Anticommutation bounds for the XY model on an 11-site fragment of the triangular lattice

With Pauli matrices X, Y, Z on 11 sites, H is the sum of
4XᵢXⱼ + YᵢYⱼ on i–j = 1–2, 1–3, 2–3, 3–4, 3–5, 4–5, 4–6, 5–6, 6–7, 6–8, 7–8, 7–9, 8–9, 9–10, 9–11, 10–11
Bound its lowest eigenvalue E₀.

Bounds, including those on the stars' eigenvalues, are rounded outwards (lower ones down, upper ones up). Percentages come from the printed bounds.

The 32 terms alone give E₀ ≥ −16×4 − 16×1 = −80. If strings P anticommute in pairs, (Σ cP)² = Σ c². Split H into such groups, and add up their minima:
  4X₁X₂ + Y₁Y₃ ≥ −√17
  Y₁Y₂ + 4X₁X₃ ≥ −√17
  4X₂X₃ + Y₃Y₅ ≥ −√17
  Y₂Y₃ + 4X₃X₄ ≥ −√17
  Y₃Y₄ + 4X₄X₅ ≥ −√17
  4X₃X₅ + Y₅Y₆ ≥ −√17
  Y₄Y₅ + 4X₅X₆ ≥ −√17
  4X₄X₆ + Y₆Y₈ ≥ −√17
  Y₄Y₆ + 4X₆X₈ ≥ −√17
  4X₆X₇ + Y₇Y₈ ≥ −√17
  Y₆Y₇ + 4X₇X₉ ≥ −√17
  4X₇X₈ + Y₇Y₉ ≥ −√17
  4X₈X₉ + Y₉Y₁₁ ≥ −√17
  Y₈Y₉ + 4X₉X₁₀ ≥ −√17
  Y₉Y₁₀ + 4X₁₀X₁₁ ≥ −√17
  4X₉X₁₁ + Y₁₀Y₁₁ ≥ −√17
So E₀ ≥ −16×√17 ≥ −65.970.

Or split H into stars, each with half of each of one site's bonds. Their lowest eigenvalues are at least −4.124 for {1,2,10,11}, −8.085 for {3,6,9} and −6.106 for {4,5,7,8}, so E₀ ≥ −65.175.

From above, take a stabilizer state with X₁X₂ = Y₁Y₂ = X₃X₄ = X₃X₅ = X₄X₆ = X₆X₇ = X₆X₈ = X₇X₉ = X₁₀X₁₁ = Y₁₀Y₁₁ = −1. Then X₅X₆ = X₃X₄·X₃X₅·X₄X₆ = −1, X₈X₉ = X₆X₇·X₆X₈·X₇X₉ = −1, X₄X₅ = X₃X₄·X₃X₅ = +1 (frustrated) and X₇X₈ = X₆X₇·X₆X₈ = +1 (frustrated). The other 18 terms average 0, as each anticommutes with one of these (X₁X₃ with Y₁Y₂, Y₁Y₃ with X₁X₂, X₂X₃ with Y₁Y₂, Y₂Y₃ with X₁X₂, Y₃Y₄ with X₃X₅, Y₃Y₅ with X₃X₄, Y₄Y₅ with X₃X₄, Y₄Y₆ with X₃X₄, …). So E₀ ≤ −10×4 − 2×1 + 2×4 = −34.

A Lanczos vector on 2048 states certifies E₀ ≤ −34.63814. Relative to that upper bound, the groups are 90% off, the stars 88% and the stabilizer state 1.8%. A moment bound minimizes ⟨H⟩ requiring only ⟨O†O⟩ ≥ 0, for O in the span of 1 and:
  the 33 single Paulis (42 moments after symmetry): E₀ ≥ −45.001, 30% off
  the 32 terms, knowing only which anticommute (Lovász): E₀ ≥ −65.970, 90% off
  the terms, with their true products (97 moments): E₀ ≥ −35.007, 1.1% off
  + all strings on a site or bond (348 moments, 0.2 s): E₀ ≥ −34.804, 0.48% off
  + products of touching terms (560 moments, 1 s): E₀ ≥ −34.6396, 0.0042% off
  + products of any two terms (1824 moments, 33 s): E₀ ≥ −34.6382, <0.001% off

Uncertified means of each type of term:
term | Lovász | last relaxation | a ground state
XX | −0.970 | −0.491 | −0.491
YY | −0.243 | −0.200 | −0.200